The transverse-field Ising model on a triply bridged pair of tetrahedra, at Γ = 0.5

With Pauli matrices on 8 sites, H = C − Γ Σ Xᵢ and C = Σ J ZᵢZⱼ over 15 bonds:
J = 2 on 1–2, 1–3, 1–4, 2–7, 3–6, 4–5, 5–8, 6–8, 7–8
J = −1 on 2–3, 2–4, 3–4, 5–6, 5–7, 6–7
Bound the lowest energy E₀.

Bounds are rounded outwards (lower ones down, upper ones up), and the values g(b) are rounded down before they are summed. Errors come from the printed bounds.

C is least, −24, in 2 configurations, such as {1,5,6,7} down. So −24 − 8×0.5 = −28 ≤ E₀ ≤ −24. Give each site half of its bonds' energy, of size at most ½Σ|J|. Xᵢ anticommutes with that, so E₀ ≥ −8×√(0.5² + 3²) ≥ −24.332.

No off-diagonal element is positive, so E₀ ≥ min Hψ/ψ over configurations, for any ψ > 0 (Barta). Take ψ = r^(C/2) with r = 0.6. If flipping site i raises C by 2bᵢ, then Hψ/ψ = Σ g(bᵢ) with g(b) = −b/2 − 0.5×0.6ᵇ, which is at least −3.024 at b = 6, −2.065 at 4, −1.18 at 2, −0.5 at 0, −0.389 at −2, −1.859 at −4, −7.717 at −6. The worst configuration at each value of C:
C | configurations | down spins of the worst | Hψ/ψ
−24 | 2 | {1,5,6,7} | 8g(6) ≥ −24.192
−12 | 18 | {2,3,4} | 4g(6) + 3g(2) + g(−6) ≥ −23.353
−8 | 30 | {2,3,4,5} | 3g(6) + g(2) + 2g(0) + 2g(−2) ≥ −12.03
−4 | 36 | {1,5} | 2g(6) + 3g(2) + g(−2) + 2g(−4) ≥ −13.695
0 | 60 | {2,3} | 2g(4) + 3g(2) + g(−2) + 2g(−6) ≥ −23.493
4 | 66 | {3,4,5,6} | 2g(2) + 4g(0) + 2g(−6) ≥ −19.794
8 | 36 | {2} | 2g(2) + 3g(−2) + 2g(−4) + g(−6) ≥ −14.962
12 | 8 | {} | 6g(−2) + 2g(−6) ≥ −17.768
So Barta's bound is E₀ ≥ −24.192.

The eigenvector certifies −24.166791 ≤ E₀ ≤ −24.166790. It has mean X ≈ 0.08, and weight ≈ 0.99 on the 2 minima of C. Optimized Barta and Rayleigh bounds, with sizes counted after symmetry, and errors from that upper end relative to the 0.16679 that it gains below −24:
  log ψ ∝ C (1 parameter): −24.181 (8.5%) and −24.127 (24%)
  a weight per bond (3 parameters): −24.1732 (3.8%) and −24.133 (20%)
  + ZᵢZⱼ at distance 2 (5 parameters): −24.1704 (2.2%) and −24.1627 (2.5%)
  + all ZᵢZⱼ (6 parameters): −24.1695 (1.6%) and −24.1631 (2.2%)
  + any function of each bᵢ (10 parameters): −24.166861 (0.043%) and −24.166708 (0.049%)
Minimizing ⟨H⟩ subject only to ⟨O†O⟩ ≥ 0 needs no enumeration. It gives −24.199 (19%; 20 moments) with O spanned by 1 and single Paulis, −24.199 (19%; 40 moments) with bond ZZ too and −24.16691 (0.072%; 204 moments, 0.2 s) with all bond strings.

The two simple lower bounds at other fields, each retuned:
Γ | anticommutation ≥ | r | Barta ≥ | E₀ ≤
0.25 | −24.09 | 0.53 | −24.05 | −24.04
1 | −25.30 | 0.677 | −24.78 | −24.66
3 | −33.95 | 0.8326 | −32.00 | −30.36
10 | −83.53 | 0.9484 | −82.22 | −81.17